Pair creation of bosons on a graph of five sites and five bonds

The a are boson annihilation operators. Enclose the lowest eigenvalue E₀ of
  (a) H = 9a₁†a₁ + 9a₂†a₂ + 9a₃†a₃ + 5a₄†a₄ + 5a₅†a₅ + (2a₁a₂ + 3a₁a₃ + a₂a₄ + a₃a₄ + a₄a₅ + h.c.)
  (b) H = 6a₁†a₁ + 6a₂†a₂ + 10a₃†a₃ + 6a₄†a₄ + 5a₅†a₅ + (a₁a₂ + 2a₁a₃ + 2a₂a₄ + a₃a₄ + 2a₄a₅ + h.c.)
  (c) H = 10a₁†a₁ + 11a₂†a₂ + 11a₃†a₃ + 11a₄†a₄ + 10a₅†a₅ + (3a₁a₂ + 3a₁a₃ + 4a₂a₄ + 4a₃a₄ + 3a₄a₅ + h.c.)

Bounds are rounded outwards (lower ones down, upper ones up). Percentages come from the rounded numbers as printed.

(a) Write |A|² for A†A, and share each pair term between the squares of its two sites:
  |16a₁ + 2a₂† + 3a₃†|² = 13 + 256a₁†a₁ + 4a₂†a₂ + 9a₃†a₃ + (32a₁a₂ + 48a₁a₃ + 6a₃†a₂ + h.c.)
  |2a₁† + 16a₂ + a₄†|² = 5 + 4a₁†a₁ + 256a₂†a₂ + a₄†a₄ + (32a₁a₂ + 2a₄†a₁ + 16a₂a₄ + h.c.)
  |3a₁† + 16a₃ + a₄†|² = 10 + 9a₁†a₁ + 256a₃†a₃ + a₄†a₄ + (48a₁a₃ + 3a₄†a₁ + 16a₃a₄ + h.c.)
  |a₂† + a₃† + 8a₄ + a₅†|² = 3 + a₂†a₂ + a₃†a₃ + 64a₄†a₄ + a₅†a₅ + (a₃†a₂ + 8a₂a₄ + a₅†a₂ + 8a₃a₄ + a₅†a₃ + 8a₄a₅ + h.c.)
  |a₄† + 8a₅|² = 1 + a₄†a₄ + 64a₅†a₅ + (8a₄a₅ + h.c.)
Subtracting these from H with weights 1/32, 1/32, 1/32, 1/16, 1/16 leaves R, where
  32R = −36 + 19a₁†a₁ + 26a₂†a₂ + 21a₃†a₃ + 28a₄†a₄ + 30a₅†a₅ − (5a₄†a₁ + 8a₃†a₂ + 2a₅†a₂ + 2a₅†a₃ + h.c.).
Its quadratic part is diagonally dominant, hence nonnegative, so E₀ ≥ −9/8 = −1.125.

For an upper bound, take (12 − a₁†a₂† − 2a₁†a₃† − a₂†a₄† − a₃†a₄† − a₄†a₅†)|0⟩. With amplitudes v₀ and vᵢⱼ, pair couplings g and frequencies ω, the energy is 2v₀Σ gᵢⱼvᵢⱼ + Σ (ωᵢ + ωⱼ)vᵢⱼ² over the squared norm. So ⟨H⟩ = [24·(−11) + 18 + 18·4 + 14 + 14 + 10]/152 = −17/19 ≤ −0.8947.

Hence −1.125 ≤ E₀ ≤ −0.8947, a gap of 26% of the trial energy's depth below the vacuum (at 0). Numerically (uncertified) E₀ ≈ −1.0171, so the upper bound has 53% of the slack.

(b) Take
  |10a₁ + a₂† + a₃†|² = 2 + 100a₁†a₁ + a₂†a₂ + a₃†a₃ + (10a₁a₂ + 10a₁a₃ + a₃†a₂ + h.c.)
  |a₁† + 10a₂ + 2a₄†|² = 5 + a₁†a₁ + 100a₂†a₂ + 4a₄†a₄ + (10a₁a₂ + 2a₄†a₁ + 20a₂a₄ + h.c.)
  |3a₁† + 18a₃ + a₄†|² = 10 + 9a₁†a₁ + 324a₃†a₃ + a₄†a₄ + (54a₁a₃ + 3a₄†a₁ + 18a₃a₄ + h.c.)
  |2a₂† + a₃† + 10a₄ + 2a₅†|² = 9 + 4a₂†a₂ + a₃†a₃ + 100a₄†a₄ + 4a₅†a₅ + (2a₃†a₂ + 20a₂a₄ + 4a₅†a₂ + 10a₃a₄ + 2a₅†a₃ + 20a₄a₅ + h.c.)
  |a₄† + 4a₅|² = 1 + a₄†a₄ + 16a₅†a₅ + (4a₄a₅ + h.c.)
Subtracting these from H with weights 1/20, 1/20, 1/36, 1/20, 1/4 leaves R, where
  180R = −239 + 126a₁†a₁ + 135a₂†a₂ + 162a₃†a₃ + 94a₄†a₄ + 144a₅†a₅ − (33a₄†a₁ + 27a₃†a₂ + 36a₅†a₂ + 18a₅†a₃ + h.c.).
Its quadratic part is diagonally dominant, hence nonnegative, so E₀ ≥ −239/180 ≥ −1.3278.

For an upper bound, take (14 − a₁†a₂† − 2a₁†a₃† − 2a₂†a₄† − a₃†a₄† − 2a₄†a₅†)|0⟩. So ⟨H⟩ = [28·(−14) + 12 + 16·4 + 12·4 + 16 + 11·4]/210 = −104/105 ≤ −0.9904.

Hence −1.3278 ≤ E₀ ≤ −0.9904, a gap of 34% of the trial energy's depth below the vacuum (at 0). Numerically E₀ ≈ −1.1745, so the upper bound has 55% of the slack.

(c) Take
  |16a₁ + 3a₂† + 3a₃†|² = 18 + 256a₁†a₁ + 9a₂†a₂ + 9a₃†a₃ + (48a₁a₂ + 48a₁a₃ + 9a₃†a₂ + h.c.)
  |3a₁† + 18a₂ + 4a₄†|² = 25 + 9a₁†a₁ + 324a₂†a₂ + 16a₄†a₄ + (54a₁a₂ + 12a₄†a₁ + 72a₂a₄ + h.c.)
  |3a₁† + 18a₃ + 4a₄†|² = 25 + 9a₁†a₁ + 324a₃†a₃ + 16a₄†a₄ + (54a₁a₃ + 12a₄†a₁ + 72a₃a₄ + h.c.)
  |4a₂† + 4a₃† + 18a₄ + 3a₅†|² = 41 + 16a₂†a₂ + 16a₃†a₃ + 324a₄†a₄ + 9a₅†a₅ + (16a₃†a₂ + 72a₂a₄ + 12a₅†a₂ + 72a₃a₄ + 12a₅†a₃ + 54a₄a₅ + h.c.)
  |a₄† + 6a₅|² = 1 + a₄†a₄ + 36a₅†a₅ + (6a₄a₅ + h.c.)
Subtracting these from H with weights 1/32, 1/36, 1/36, 1/36, 1/4 leaves R, where
  288R = −962 + 432a₁†a₁ + 367a₂†a₂ + 367a₃†a₃ + 248a₄†a₄ + 216a₅†a₅ − (192a₄†a₁ + 209a₃†a₂ + 96a₅†a₂ + 96a₅†a₃ + h.c.).
Its quadratic part is diagonally dominant, hence nonnegative, so E₀ ≥ −481/144 ≥ −3.3403.

For an upper bound, take (16 − 2a₁†a₂† − 2a₁†a₃† − 3a₂†a₄† − 3a₃†a₄† − 2a₄†a₅†)|0⟩. So ⟨H⟩ = [32·(−42) + 21·4 + 21·4 + 22·9 + 22·9 + 21·4]/286 = −348/143 ≤ −2.4335.

Hence −3.3403 ≤ E₀ ≤ −2.4335, a gap of 37% of the trial energy's depth below the vacuum (at 0). Numerically E₀ ≈ −3.1645, so the upper bound has 81% of the slack.